He⁺ at the tip of a cone, m = 1: finding a lower bound with a short, complete proof

An electron moves at distance r from a nucleus of charge 2 fixed at the origin. A hard wall confines it to z ≥ 0.2r. E is the lowest level with angular momentum 1 about the z axis. In atomic units
  H = −∇²/2 + V, with V = −2/r.
A large variational calculation gives E ≈ −0.178357 (computed), and the continuum for this symmetry starts at 0. The task is to prove a lower bound without a basis set.

The configurations are |z| ≤ r with z ≥ 0.2r. The lowest state is unique and has no nodes beyond those that its symmetry forces, so it is χ times a function of r and z, where χ = x + iy. As ∇²χ = 0, ∇²(χf) = χΔf, where Δf = ∇²f + 2∇χ·∇f/χ. Then
  |∇r|² = 1, |∇z|² = 1, ∇r·∇z = z/r, Δr = 4/r, Δz = 0.

The local energy of φ = χ exp(−S) is
  W = Hφ/φ = V + ΔS/2 − |∇S|²/2.
For any state ψ of this form, integration by parts gives ⟨ψ|H − W|ψ⟩ = ∫|∇ψ − ψ∇φ/φ|²/2 ≥ 0, so E ≥ inf W (Barta's inequality). Here S must be finite inside the region. It may have cusps, but no kink across a surface, which would add a delta function to W. To be checked by hand, the proof must be short, so allow at most 30 terms in the numerator of W minus a constant, as one fraction in r and z. Limits are for ε → 0⁺. Proved bounds are rounded outwards.

A beam search adds simple terms to S one at a time, within that limit, with constants sized from the variational calculation. At each step it keeps up to three forms of S, judged by their gap to the computed E and the length of the numerator, and in all it tries about 70. It sets aside any that all but reach the computed E. The steps below retrace the start of the winning form, and show in hindsight that all but the last fall short of the final bound. Each new term is compared with others that are picked afterwards, from those that do clearly worse, or from the best few of those that are too long for the search.

Start with S = αr + β ln(r) + γ ln(z − 0.2r), for which
  W = 3β/(2r²) + 2(α − 1)/r − 2γ/(5r(z − 0.2r)) − (25γ² + 26γ)/(50(z − 0.2r)²) + γz/(5r(z − 0.2r)²) − (β/r + α − 0.2γ/(z − 0.2r))²/2 − γz(β/r + α − 0.2γ/(z − 0.2r))/(r(z − 0.2r)).
A search over simple configurations finds a few that bound inf W from above.
  At r = 5, z = 1 + ε (at the wall, at 78° to +z), ε²W tends to C₁ = −12γ²/25 − 12γ/25, which must not be negative.
  At r = 1/ε, z = 1/ε (far away, along +z), W tends to W₁ = −α²/2.
  At r = 5, z = 5 (along +z), W is W₂ = −α²/2 − αβ/5 − αγ/5 − β²/50 − βγ/25 − γ²/50 + 2α/5 + 3β/50 − γ/25 − 2/5.
So inf W ≤ W₁/6 + 5W₂/6 + C₁/6 = −α²/2 − αβ/6 − αγ/6 − β²/60 − βγ/30 − 29γ²/300 + α/3 + β/20 − 17γ/150 − 1/3 = −5519/28800 − (6α + β + γ − 2)²/72 − (β + γ + 1)²/360 − (48γ + 49)²/28800. Whatever the coefficients, that is at most −0.191.

Some candidates for a term δf, with all the coefficients optimized (computed):
  f | terms in the numerator | best δ | inf W
  z/(5 + r)² | 34 | −4.9 | −0.1823
  r² − z² | 21 | no gain (meaning under about 1% of what is left to gain)
  z/r | 11 | −0.24 | −0.1805
  1/(5 + r + z) | 39 | 8.8 | −0.1811
  ln(2r − z) | 15 | 0.29 | −0.1823
Another candidate within the limit, ln(2r + z), does better at this step. But the winning form has f = z/r, for which Δf = −4z/r³, so that S = αr + β ln(r) + γ ln(z − 0.2r) + δz/r.
The winning form has one more term, r/(r + z), which raises inf W to about −0.178428 (computed). But no short proof is found beyond this step, so stop here.
This step's optimum has α ≈ 0.601, β ≈ −0.329, γ ≈ −1.00 and δ ≈ −0.242. To leave room to round the coefficients, aim for E ≥ −0.1808.

Round the coefficients to fractions one at a time, optimizing the rest again. Repeat with larger denominators, and keep the shortest proof found. With S = 3r/5 − 8 ln(r)/25 − ln(z − 0.2r) − 6z/(25r),
  ∂S/∂r = −8/(25r) + 6z/(25r²) + 3/5 + 1/(5(z − 0.2r)) = (33r² − 46rz + 30z² − 15r³ + 75r²z)/(25r²(5z − r))
  ∂S/∂z = −6/(25r) − 1/(z − 0.2r) = −(119r + 30z)/(25r(5z − r))
  ΔS = −24/(25r²) + 24z/(25r³) + 12/(5r) + 4/(5r(z − 0.2r)) + 26/(25(z − 0.2r)²) − 2z/(5r(z − 0.2r)²)
Multiply W + 0.1808 by D = 1250r⁴(5z − r)², which is positive, one part at a time:
  D(V + 0.1808) = −2500r⁵ + 25000r⁴z − 62500r³z² + 226r⁶ − 2260r⁵z + 5650r⁴z²
  DΔS/2 = 13150r⁴ + 12850r³z − 21000r²z² + 15000rz³ + 1500r⁵ − 15000r⁴z + 37500r³z²
  D|∇S|²/2 = (33r² − 46rz + 30z² − 15r³ + 75r²z)² − 2z(119r + 30z)(33r² − 46rz + 30z² − 15r³ + 75r²z) + r²(119r + 30z)²
    = 15250r⁴ − 3750r³z + 13964r²z² − 7140rz³ − 900z⁴ − 990r⁵ + 9900r⁴z − 24750r³z² + 225r⁶ − 2250r⁵z + 5625r⁴z²
  N = D(W + 0.1808) = −2100r⁴ + 16600r³z − 34964r²z² + 22140rz³ + 900z⁴ − 10r⁵ + 100r⁴z − 250r³z² + r⁶ − 10r⁵z + 25r⁴z²
Put z = r/5 + 4rv/5, with r ≥ 0 and 0 ≤ v ≤ 1. Then
  25N = 16r⁴vN₁
  N₁ = 6625 − 21464v − 250rv + 18288v² + 25r²v + 576v³
    Its terms come closest to cancelling near r = 5, v = 0.59, so try simple squares, including some that are small there, and choose among them by linear programming:
    = 4(175 + 4v)(3 − 5v)² + 25v(5 − r)² + 310(1 − 2v)² + 15 + 7v + 28v² + 176v³
In the final forms, every term is a product of squares and of factors that are nonnegative in the allowed ranges, so W ≥ −0.1808 everywhere, and E ≥ −0.1808.